One electron on the bare nuclei of maleic anhydride

The 9 nuclei of C₄H₂O₃ are fixed by this idealized Z-matrix, in bohr and degrees:
O1
C2 O1 2.3
C3 C2 2.75 O1 125
C4 C3 2.5 C2 107.5 O1 180
C5 C4 2.75 C3 107.5 C2 0
O6 C5 2.3 C4 125 C3 180
O7 C5 2.55 C4 108 C3 0
H8 C3 2.05 C2 123.5 O1 0
H9 C4 2.05 C3 129 C2 180
One nonrelativistic electron in ℝ³ has H = −½Δ − Σ Zᵢ/rᵢ in atomic units. We enclose the deepest levels of this ion, C₄H₂O₃⁴⁹⁺.

Bounds are rounded outwards (lower ones down, upper ones up). Percentages come from the printed numbers.

Near a nucleus Z, the other 8 attract by Φ + U₁ + U₂ + …, where the multipole Uₗ has the angular mean square (Mₗrˡ)²/(2l+1), so M₁ is the field. Its 1s level should be near e = −Z²/2 − Φ. Distances are shown rounded, but all sums use them unrounded.
O1: Φ = 6/2.3 + 6/4.48 + 6/6.44 + 6/6.38 + 8/8.54 + 8/4.34 + 1/5.20 + 1/8.39 ≈ 8.908, so e ≈ −40.908. The fields, 1.1 from C2, 0.42 from O7, 0.30 from C3, 0.15 from C5 and 4 more, combine to M₁ = 2.19; M₂ = 0.657 and M₃ = 0.236.
C2: Φ = 8/2.3 + 6/2.75 + 6/4.24 + 6/4.15 + 8/6.38 + 8/2.55 + 1/4.24 + 1/6.25 ≈ 13.305, so e ≈ −31.305. The fields, 1.5 from O1, 1.2 from O7, 0.79 from C3, 0.35 from C5 and 4 more, combine to M₁ = 0.634; M₂ = 0.970 and M₃ = 0.434.
C3: Φ = 8/4.48 + 6/2.75 + 6/2.5 + 6/4.24 + 8/6.44 + 8/4.29 + 1/2.05 + 1/4.11 ≈ 11.620, so e ≈ −29.620. The fields, 0.96 from C4, 0.79 from C2, 0.43 from O7, 0.40 from O1 and 4 more, combine to M₁ = 1.81; M₂ = 0.555 and M₃ = 0.245.
C4: Φ = 8/6.44 + 6/4.24 + 6/2.5 + 6/2.75 + 8/4.48 + 8/4.29 + 1/4.11 + 1/2.05 ≈ 11.621, so e ≈ −29.621. The fields, 0.96 from C3, 0.79 from C5, 0.43 from O7, 0.40 from O6 and 4 more, combine to M₁ = 1.81; M₂ = 0.555 and M₃ = 0.245.
C5: Φ = 8/6.38 + 6/4.15 + 6/4.24 + 6/2.75 + 8/2.3 + 8/2.55 + 1/6.25 + 1/4.24 ≈ 13.307, so e ≈ −31.307. The fields, 1.5 from O6, 1.2 from O7, 0.79 from C4, 0.35 from C2 and 4 more, combine to M₁ = 0.635; M₂ = 0.970 and M₃ = 0.435.
O6: Φ = 8/8.54 + 6/6.38 + 6/6.44 + 6/4.48 + 6/2.3 + 8/4.34 + 1/8.39 + 1/5.20 ≈ 8.909, so e ≈ −40.909. The fields, 1.1 from C5, 0.42 from O7, 0.30 from C4, 0.15 from C2 and 4 more, combine to M₁ = 2.19; M₂ = 0.657 and M₃ = 0.236.
O7: Φ = 2×8/4.34 + 2×6/2.55 + 2×6/4.29 + 2×1/6.24 ≈ 11.507, so e ≈ −43.507. The fields, 0.92 from C5, 0.92 from C2, 0.42 from O6, 0.42 from O1 and 4 more, combine to M₁ = 1.90; M₂ = 0.594 and M₃ = 0.250.

Cutting space into disjoint balls and their exterior, with Neumann conditions, lowers every level. For a nucleus alone in a ball of radius d, the slopes of hydrogen's regular s and p solutions at Zd give floors, in units of Z²: O (d = 0.7) has its first two levels above −0.503×64 and −0.181×64; C (d = 0.9) has its first two levels above −0.504×36 and −0.183×36; H (d = 0.6) has no level under −2.557. In O7's ball the others attract by at most Σ Z/(distance − 0.7) ≈ 2×8/3.64 + 2×6/1.85 + 2×6/3.59 + 2×1/5.54, which rounds up to 14.6. The exterior's potential is harmonic, so it is lowest on some ball's surface. For each ball, here are that attraction, the floors under its first two levels, and the floor under the potential on its surface.
ball | others | first | second | surface
O1, O6 | 11.1 | −43.3 | −22.7 | −22.6
C2, C5 | 19.4 | −37.6 | −26.0 | −26.1
C3, C4 | 16.1 | −34.3 | −22.7 | −22.8
O7 | 14.6 | −46.8 | −26.2 | −26.1
H8 (the worst H) | 13.0 | −15.6 | – | −14.7
So at most 7 levels lie under ρ = −26.2, set by O7's second level, and the ground energy is at least −46.8, against −1250 for the united atom.

With that count, Temple's lower bound lies about σ²/(−26.2 − e) under the energy of a trial function with variance σ². A plain 1s has σ² ≈ M₁²/Z² + 9M₂²/2Z⁴ + 45M₃²/Z⁶. The factor 1 + Σ Uₗ(1/(lZ²) + r/((l+1)Z)), over l ≤ L, cancels those multipoles and gains about 9M₁²/4Z⁴ + 15M₂²/2Z⁶ + 525M₃²/8Z⁸.
O1: σ² ≈ 2.19²/64 + 0.657²/910 + 0.236²/5825 ≈ 0.075, and with every remainder bounded it is at most 0.076, costing 0.076/14.7 = 0.0052. Polarizing gains 0.0026 + 1.2×10⁻⁵ + 2.2×10⁻⁷, and leaves σ² ≤ 0.00075, 7.2×10⁻⁵, 5.7×10⁻⁵ for L = 1, 2, 3.
C2: σ² ≈ 0.634²/36 + 0.970²/288 + 0.434²/1037 ≈ 0.015, and with every remainder bounded it is at most 0.015, costing 0.015/5.11 = 0.0029. Polarizing gains 0.00070 + 0.00015 + 7.4×10⁻⁶, and leaves σ² ≤ 0.0038, 0.00025, 4.7×10⁻⁵ for L = 1, 2, 3.
C3: σ² ≈ 1.81²/36 + 0.555²/288 + 0.245²/1037 ≈ 0.092, and with every remainder bounded it is at most 0.093, costing 0.093/3.42 = 0.027. Polarizing gains 0.0057 + 5.0×10⁻⁵ + 2.3×10⁻⁶, and leaves σ² ≤ 0.0018, 0.00036, 0.00028 for L = 1, 2, 3.
C4: σ² ≈ 1.81²/36 + 0.555²/288 + 0.245²/1037 ≈ 0.092, and with every remainder bounded it is at most 0.093, costing 0.093/3.42 = 0.027. Polarizing gains 0.0057 + 5.0×10⁻⁵ + 2.3×10⁻⁶, and leaves σ² ≤ 0.0018, 0.00036, 0.00028 for L = 1, 2, 3.
C5: σ² ≈ 0.635²/36 + 0.970²/288 + 0.435²/1037 ≈ 0.015, and with every remainder bounded it is at most 0.015, costing 0.015/5.11 = 0.0029. Polarizing gains 0.00070 + 0.00015 + 7.4×10⁻⁶, and leaves σ² ≤ 0.0038, 0.00025, 4.7×10⁻⁵ for L = 1, 2, 3.
O6: σ² ≈ 2.19²/64 + 0.657²/910 + 0.236²/5825 ≈ 0.075, and with every remainder bounded it is at most 0.076, costing 0.076/14.7 = 0.0052. Polarizing gains 0.0026 + 1.2×10⁻⁵ + 2.2×10⁻⁷, and leaves σ² ≤ 0.00075, 7.2×10⁻⁵, 5.7×10⁻⁵ for L = 1, 2, 3.
O7: σ² ≈ 1.90²/64 + 0.594²/910 + 0.250²/5825 ≈ 0.057, and with every remainder bounded it is at most 0.057, costing 0.057/17.3 = 0.0033. Polarizing gains 0.0020 + 1.0×10⁻⁵ + 2.4×10⁻⁷, and leaves σ² ≤ 0.00045, 4.4×10⁻⁵, 3.0×10⁻⁵ for L = 1, 2, 3.

Lehmann's method treats the 7 functions together: if (H−λ)(H−ρ) is negative on the span of m of them, m levels lie between λ and ρ. Terms between sites are bounded by Cauchy–Schwarz. This and Ritz's upper bounds take 1.0 s of interval arithmetic. The table has each level's enclosure without polarization, its widths before rounding as L grows, and the best enclosure.
level | near | L=0 | widths at L=1, 2, 3 | best | width/Φ
1 | O7 | [−43.5101, −43.5067] | 3×10⁻⁵, 2×10⁻⁶, 1×10⁻⁶ | [−43.508775, −43.508773] | 2×10⁻⁵%
2 | O6 | [−40.9139, −40.9087] | 5×10⁻⁵, 4×10⁻⁶, 3×10⁻⁶ | [−40.911399, −40.911394] | 6×10⁻⁵%
3 | O1 | [−40.9131, −40.9079] | 5×10⁻⁵, 4×10⁻⁶, 3×10⁻⁶ | [−40.910609, −40.910604] | 6×10⁻⁵%
4 | C5 | [−31.3097, −31.3067] | 0.0007, 5×10⁻⁵, 1×10⁻⁵ | [−31.30760, −31.30758] | 0.0002%
5 | C2 | [−31.3078, −31.3048] | 0.0007, 5×10⁻⁵, 1×10⁻⁵ | [−31.30570, −31.30568] | 0.0002%
6 | C3/C4 | [−29.651, −29.620] | 0.002, 0.002, 0.002 | [−29.629, −29.626] | 0.03%
7 | C3/C4 | [−29.648, −29.618] | 0.002, 0.002, 0.002 | [−29.627, −29.624] | 0.03%

C4 and C3, 2.5 apart, have an element of H − e of at most 0.002 between their functions, which limits the widths more than σ² does. Levels 6 and 7 aren't resolved, and differ by at most 0.0050. Only the rounding of the Z-matrix makes Φ differ within {O1, O6}, {C2, C5} and {C3, C4}, which symmetry would make equivalent. The O levels spread over at least 2.59, from O7 up to O1. The C levels spread over at least 1.68, from C5 up to C3/C4. To more digits O6's e is in [−40.9087313, −40.9087312], so level 2 lies between 0.00266 and 0.00267 below it. The balls' −46.8 was 7.6% too low.